The order of the low levels of two electrons on five charges 2/3 (centred square, R = 2.5 bohr)

Two electrons move in the continuum around fixed point charges: X(2), X(3), X(4) and X(5) go round a square, at a distance R from X(1) at its centre, where R = 2.5. In atomic units Ĥ = h₁ + h₂ + 1/r₁₂, with h = −∇²/2 − (2/3)/r_X(1) − (2/3)/r_X(2) − (2/3)/r_X(3) − (2/3)/r_X(4) − (2/3)/r_X(5). Energies omit the Coulomb energy among the centres, 4·(4/9)/2.5 + 4·(4/9)/3.536 + 2·(4/9)/5 ≈ 1.392. The point group is D4h, with X(1) at (0, 0, 0) and X(2) at (2.50, 0, 0) and the others placed by symmetry. Levels are numbered 1¹A₁g, 2¹A₁g, … in each sector. How much of their order can be proved?

Bounds are rounded outwards (lower ones down, upper ones up). Gaps come from the printed numbers.

The states of h below −0.268 are counted by the eigenvalues above 1 of its Birman–Schwinger kernel. Expanding that in 1425 Sturmians, with a bound on the rest, shows that eigenvalue number 29 is at most 0.969, so there are only 28: 5×a₁g + 5×eu + 2×b₁g + 3×a₂u + 2×b₂g + 2×eg + b₂u + b₁u. Gaussian orbitals |i⟩ approximate those, and 2×eu + 2×a₁g + b₂g + eg more allow for correlation. Bounds on their residuals prove h ≥ Σ eᵢ|i⟩⟨i| − 0.268(1 − P), where P projects on all 37. These are the main ones used below, with their radius about the centre of charge, their mean inverse distance from each kind of centre (which shows where they sit) and their e:

orbital | √⟨r²⟩ | ⟨1/r_X(1)⟩ | ⟨1/r_X(2)⟩ | e
1a₁g | 1.96 | 0.78 | 0.41 | −1.2645
1eu | 2.84 | 0.42 | 0.42 | −0.9389
1b₁g | 3.31 | 0.35 | 0.42 | −0.7340
1a₂u | 3.12 | 0.40 | 0.30 | −0.7273
2a₁g | 3.5 | 0.55 | 0.34 | −0.7007
1b₂g | 4.0 | 0.29 | 0.29 | −0.5599
1eg | 4.3 | 0.28 | 0.25 | −0.5082
3a₁g | 4.4 | 0.27 | 0.25 | −0.5080

Without repulsion a configuration has its bare energy, the sum of its e. A state with an electron outside P is only known to lie above −1.2645 − 0.268 = −1.5325, a ceiling on every bound from these orbitals. Bazley's projection restores part of the repulsion: by Cauchy–Schwarz, 1/r₁₂ is at least the operator that is (Q r₁₂ Q)⁻¹ on a set Q of configurations and 0 elsewhere, so that replacement lowers every level. Here Q holds all 1369 products, and the true Ĥ in the same space gives upper bounds (32 s). Each gap is relative to the level's distance below the one-electron ion at −1.264.

level | leading configuration (uncertified) | its bare energy | lower | upper | gap
1¹A₁g | (1a₁g)² 89% | −1.2645 − 1.2645 = −2.5290 | −2.104 | −2.091 | 1.6%
1³Eu | 1a₁g 1eu 96% | −1.2645 − 0.9389 = −2.2034 | −1.912 | −1.908 | 0.62%
1¹Eu | 1a₁g 1eu 89% | −1.2645 − 0.9389 = −2.2034 | −1.816 | −1.803 | 2.4%
1¹B₁g | 1a₁g 1b₁g 72% | −1.2645 − 0.7340 = −1.9985 | −1.730 | −1.722 | 1.7%
1³B₁g | 1a₁g 1b₁g 96% | −1.2645 − 0.7340 = −1.9985 | −1.713 | −1.701 | 2.7%
1³A₂u | 1a₁g 1a₂u 93% | −1.2645 − 0.7273 = −1.9918 | −1.708 | −1.699 | 2.1%
1³A₁g | 1a₁g 2a₁g 92% | −1.2645 − 0.7007 = −1.9652 | −1.692 | −1.686 | 1.4%
1¹A₂u | 1a₁g 1a₂u 81% | −1.2645 − 0.7273 = −1.9918 | −1.666 | −1.652 | 3.6%
2¹A₁g | 1a₁g 2a₁g 61% | −1.2645 − 0.7007 = −1.9652 | −1.635 | −1.618 | 4.8%
1¹B₂g | (1eu)² 60% | −0.9389 − 0.9389 = −1.8778 | −1.626 | −1.623 | 0.84%
1³A₂g | (1eu)² 97% | −0.9389 − 0.9389 = −1.8778 | −1.601 | −1.597 | 1.2%
1³B₂g | 1a₁g 1b₂g 90% | −1.2645 − 0.5599 = −1.8244 | −1.579 | −1.575 | 1.3%
3¹A₁g | 1a₁g 3a₁g 56% | −1.2645 − 0.5080 = −1.7725 | −1.564 | −1.558 | 2.0%
1¹Eg | 1a₁g 1eg 83% | −1.2645 − 0.5082 = −1.7727 | −1.547 | −1.542 | 1.8%
2³A₁g | 1a₁g 3a₁g 85% | −1.2645 − 0.5080 = −1.7725 | −1.547 | −1.540 | 2.5%
1³Eg | 1a₁g 1eg 87% | −1.2645 − 0.5082 = −1.7727 | −1.544 | −1.539 | 1.8%

The same calculation puts every other level at −1.538 or above, so exactly 6·1 + 2·2 + 6·3 + 2·6 = 40 states lie lower, counting each level's spin and spatial degeneracy. The proved order is 1¹A₁g < 1³Eu < 1¹Eu < 1¹B₁g < {1³B₁g, 1³A₂u} < 1³A₁g < 1¹A₂u < {2¹A₁g, 1¹B₂g} < 1³A₂g < 1³B₂g < 3¹A₁g < {1¹Eg, 2³A₁g, 1³Eg}, with overlapping enclosures in braces. Repulsion puts 1³A₁g below 1¹A₂u, although 1a₁g 2a₁g starts 0.0266 above 1a₁g 1a₂u.

Separate Temple–Lehmann bounds with correlated Gaussians narrow 1¹A₁g to [−2.09393132, −2.09392610], 1³Eu to [−1.90937679, −1.90937199], 1¹Eu to [−1.8065356, −1.8065225] and 2¹A₁g to [−1.62269, −1.62257]. That sharpens the order to 1¹A₁g < 1³Eu < 1¹Eu < 1¹B₁g < {1³B₁g, 1³A₂u} < 1³A₁g < 1¹A₂u < 1¹B₂g < 2¹A₁g < 1³A₂g < 1³B₂g < 3¹A₁g < {1¹Eg, 2³A₁g, 1³Eg}.

Where one configuration makes up at least half of both a triplet and a singlet of the same symmetry, the best of these enclosures test Hund's rule. The means are those of the pure configuration in each spin:

configuration | levels | ⟨r₁₂⟩ | ⟨1/r₁₂⟩ | singlet − triplet | lower level
1a₁g 1eu | 1³Eu, 1¹Eu | 3.65, 2.75 | 0.314, 0.468 | [0.10283639, 0.10285429] | triplet
1a₁g 1b₁g | 1³B₁g, 1¹B₁g | 3.64, 3.53 | 0.312, 0.371 | [−0.029, −0.009] | singlet
1a₁g 1a₂u | 1³A₂u, 1¹A₂u | 3.67, 3.17 | 0.316, 0.405 | [0.033, 0.056] | triplet
1a₁g 2a₁g | 1³A₁g, 2¹A₁g | 3.80, 3.56 | 0.304, 0.435 | [0.06331, 0.06943] | triplet
1a₁g 3a₁g | 2³A₁g, 3¹A₁g | 4.55, 4.51 | 0.254, 0.271 | [−0.024, −0.011] | singlet
1a₁g 1eg | 1³Eg, 1¹Eg | 4.44, 4.41 | 0.261, 0.278 | [−0.008, 0.002] | undecided